A lower bound worked in full for H₃SiS, (3e, 3o)

The model geometry is C1, with these bond lengths in Å: Si–S 2.13; Si–H1 1.49; Si–H2 1.49; Si–H3 1.49. Angles: H1–Si–H2 109°, H1–Si–H3 109°, H2–Si–H3 109°, H1–Si–S 114°, H2–Si–S 110°. H is the Coulomb Hamiltonian of 3 electrons in the 3 natural orbitals of a doublet CASSCF/cc-pVDZ solution, with 15 inner orbitals kept full.

Orbitals (main atomic weights):
1: σ(Si–H1); H1 1s 55%, Si 3p 31%
2: S 3p
3: σ*(Si–H1); H1 1s 41%, Si 3p 29%

With E_pq = Σ_σ a†_pσ a_qσ, and leaving out the constant energy of the nuclei and inner orbitals, H = Σ h_pq E_pq + ½ Σ (pq|rs)(E_pq E_rs − δ_qr E_ps). The integrals below, rounded to whole millihartrees (mEh), define this finite model, whose lower bounds say nothing about the continuum. Those not related to them by permutation symmetry are zero.
h₁₁ = −1295, h₂₂ = −827, h₃₃ = −609, h₁₂ = 6, h₁₃ = −72, h₂₃ = 16
(11|11) = 574, (22|22) = 461, (33|33) = 580, (11|22) = 189, (11|33) = 554, (22|33) = 199
(12|12) = 1, (13|13) = 138, (23|23) = 2
(11|12) = −14, (11|13) = 97, (11|23) = −12, (12|13) = −7, (12|22) = 9, (12|33) = −13, (13|22) = −23, (13|23) = −6, (13|33) = 113, (22|23) = 8, (23|33) = −12

Enclose its lowest doublet energy E by a trial state and a certificate short enough to check.

Energy bounds are rounded outwards (lower ones down, upper ones up), and floors on eigenvalues and the certificate's constant are rounded down. Gaps come from the printed energies.

The determinant Φ with occupations |210⟩ has E₀ = 2h₁₁ + h₂₂ + (11|11) + 2(11|22) − (12|12) = −2466. These orthogonal functions have its spin:
E₃₁²Φ/2, with coupling to Φ (13|13) = 138, lies −2h₁₁ + 2h₃₃ − (11|11) + (33|33) − 2(11|22) + 2(22|33) + (12|12) − (23|23) = 1397 above it
On Φ and these, H − E₀ has the lower triangle [0; 138, 1397]. The coefficients 1, −0.1 give E ≤ −2466 − 13.63/1.01 ≤ −2479.49. Full CI, which is numerically exact, gives E ≤ −2479.601, so the correlation energy E₀ − E is 13.601 mEh.

On 3 electrons, H is a sum over pairs of K = (h + h′)/2 + v, where h and h′ act on the pair's two electrons and v is their repulsion. A doublet has on average 1.5 singlet and 1.5 triplet pairs. Each costs at least K's lowest eigenvalue for its spin (the D condition). The normalized pair 11 has 2×(−1295)/2 + 574 = −721.0, and 12 has (−1295 − 827)/2 + 189 ± 1. Here are K's blocks, as rounded lower triangles, each with a floor on its eigenvalues that was proved by exact elimination.
Singlet 11, 12, 13, 22, 23, 33: [−721.0; −15.6, −871.0; 86.3, −11.0, −260.0; 1.0, 17.0, 0, −366.0; −9.9, −59.0, −16.0, 22.6, −517.0; 138.0, −8.5, 108.9, 2.0, −5.7, −29.0] ≥ −883.3
Triplet 12, 13, 23: [−873.0; 3.0, −536.0; 59.0, −4.0, −521.0] ≥ −882.7
So E ≥ −1.5×883.3 − 1.5×882.7 = −2649.0, a gap of 1245% of the correlation energy.

Holes give the Q condition. The full shell has the Fock elements F₁₁ = −1295 + 574 + 2×189 − 1 + 2×554 − 138 = 626, F₂₂ = −827 + 461 + 2×189 − 1 + 2×199 − 2 = 407, F₃₃ = −609 + 580 + 2×554 − 138 + 2×199 − 2 = 1337, F₁₂ = −19, F₁₃ = 92 and F₂₃ = −5, and the energy tr(h + F) = −361. Its 3 holes have −F for h and the same repulsion, and form 1.5 singlet and 1.5 triplet pairs.
Singlet 11, 12, 13, 22, 23, 33: [−52.0; −6.4, −326.5; 72.1, −16.5, −289.5; 1.0, 26.2, 0, 54.0; −9.9, −69.0, −9.5, 14.8, −671.0; 138.0, −8.5, 94.8, 2.0, −13.4, −757.0] ≥ −797.0
Triplet 12, 13, 23: [−328.5; −2.5, −565.5; 69.0, 2.5, −675.0] ≥ −688.4
So E ≥ −361 − 1.5×797.0 − 1.5×688.4 = −2589.1, a gap of 805%.

Subtracting squares first does better. Let γ_pq = ⟨E_pq⟩ and Γ_pq,rs = Σ_στ ⟨a†_pσ a†_qτ a_sτ a_rσ⟩ = Γ_qp,sr = Γ_rs,pq in a real state, so that ⟨H⟩ = Σ h_pq γ_pq + ½ Σ (pr|qs) Γ_pq,rs. ‖B‖² is ⟨B†B⟩ summed over any spin components, P†_pq = a†_p↑a†_q↓ + a†_q↑a†_p↓ (one term if p = q), and σ_pq = a†_p σ a_q with Pauli's matrices.
s₁ = ‖P†₁₁ + 0.12P†₁₃ + 0.1P†₃₃ − 0.01P†₂₃‖² = 1.039 − 1.0144γ₁₁ − 0.0001γ₂₂ − 0.0245γ₃₃ + 0.0024γ₁₂ − 0.264γ₁₃ + 0.002γ₂₃ + 0.5Γ₁₁,₁₁ + 0.0144Γ₁₃,₁₃ + 0.0144Γ₁₃,₃₁ + 0.0001Γ₂₃,₂₃ + 0.0001Γ₂₃,₃₂ + 0.005Γ₃₃,₃₃ + 0.24Γ₁₁,₁₃ − 0.02Γ₁₁,₂₃ + 0.1Γ₁₁,₃₃ − 0.0024Γ₁₃,₂₃ − 0.0024Γ₁₃,₃₂ + 0.024Γ₁₃,₃₃ − 0.002Γ₂₃,₃₃
s₂ = ‖σ₁₁ + 0.11σ₁₂‖² = 3γ₁₁ + 0.0363γ₂₂ + 0.66γ₁₂ − 3Γ₁₁,₁₁ − 0.0242Γ₁₂,₁₂ − 0.0121Γ₁₂,₂₁ − 0.66Γ₁₁,₁₂

In ⟨H⟩ − 874.7s₁ − 63.9s₂, these coefficients change:
constant: −1.039×874.7 ≥ −908.82
γ₁₁: −1295 + 1.0144×874.7 − 3×63.9 ≈ −599.4
γ₂₂: −827 + 0.0001×874.7 − 0.0363×63.9 ≈ −829.23
γ₃₃: −609 + 0.0245×874.7 ≈ −587.57
γ₁₂: 12 − 0.0024×874.7 − 0.66×63.9 ≈ −32.27
γ₁₃: −144 + 0.264×874.7 ≈ 86.92
γ₂₃: 32 − 0.002×874.7 ≈ 30.25
Γ₁₁,₁₁: 287 − 0.5×874.7 + 3×63.9 = 41.35
Γ₁₂,₁₂: 189 + 0.0242×63.9 ≈ 190.55
Γ₁₂,₂₁: 1 + 0.0121×63.9 ≈ 1.77
Γ₁₃,₁₃: 554 − 0.0144×874.7 ≈ 541.4
Γ₁₃,₃₁: 138 − 0.0144×874.7 ≈ 125.4
Γ₂₃,₂₃: 199 − 0.0001×874.7 ≈ 198.91
Γ₂₃,₃₂: 2 − 0.0001×874.7 ≈ 1.91
Γ₃₃,₃₃: 290 − 0.005×874.7 ≈ 285.63
Γ₁₁,₁₂: −28 + 0.66×63.9 ≈ 14.17
Γ₁₁,₁₃: 194 − 0.24×874.7 ≈ −15.93
Γ₁₁,₂₃: −14 + 0.02×874.7 ≈ 3.49
Γ₁₁,₃₃: 138 − 0.1×874.7 = 50.53
Γ₁₃,₂₃: −26 + 0.0024×874.7 ≈ −23.9
Γ₁₃,₃₂: −12 + 0.0024×874.7 ≈ −9.9
Γ₁₃,₃₃: 226 − 0.024×874.7 ≈ 205.01
Γ₂₃,₃₃: −24 + 0.002×874.7 ≈ −22.25
Sharing each, unrounded, among its equal moments gives new integrals, and a new K.
Singlet 11, 12, 13, 22, 23, 33: [−516.70; −1.39, −522.00; 19.47, −11.44, 73.32; 1.00, 1.32, 0, −368.23; 2.47, −1.27, −24.97, 22.01, −507.58; 50.53, −8.49, 175.69, 2.00, −5.04, −16.32] ≥ −522.63
Triplet 12, 13, 23: [−525.55; 2.56, −177.49; 1.27, −15.07, −511.40] ≥ −525.71
So E ≥ −908.82 − 1.5×522.63 − 1.5×525.71 = −2481.33, a gap of 13%, and with the short trial state −2481.33 ≤ E ≤ −2479.49.

What each square buys, with the weights optimized afresh each time:
square | E ≥ with those up to it | E ≥ with all but it
s₁ | −2523.7 | −2648.9
s₂ | −2481.3 | −2523.7

A semidefinite program over all squares of aa, a†a† and a†a (DQG) certifies −2479.604 (a gap of 0.022%, in 0.01 s). Adding T1 and T2′, the sums of two squares of cubic operators whose three-electron terms cancel, gives −2479.602 (exact but for rounding).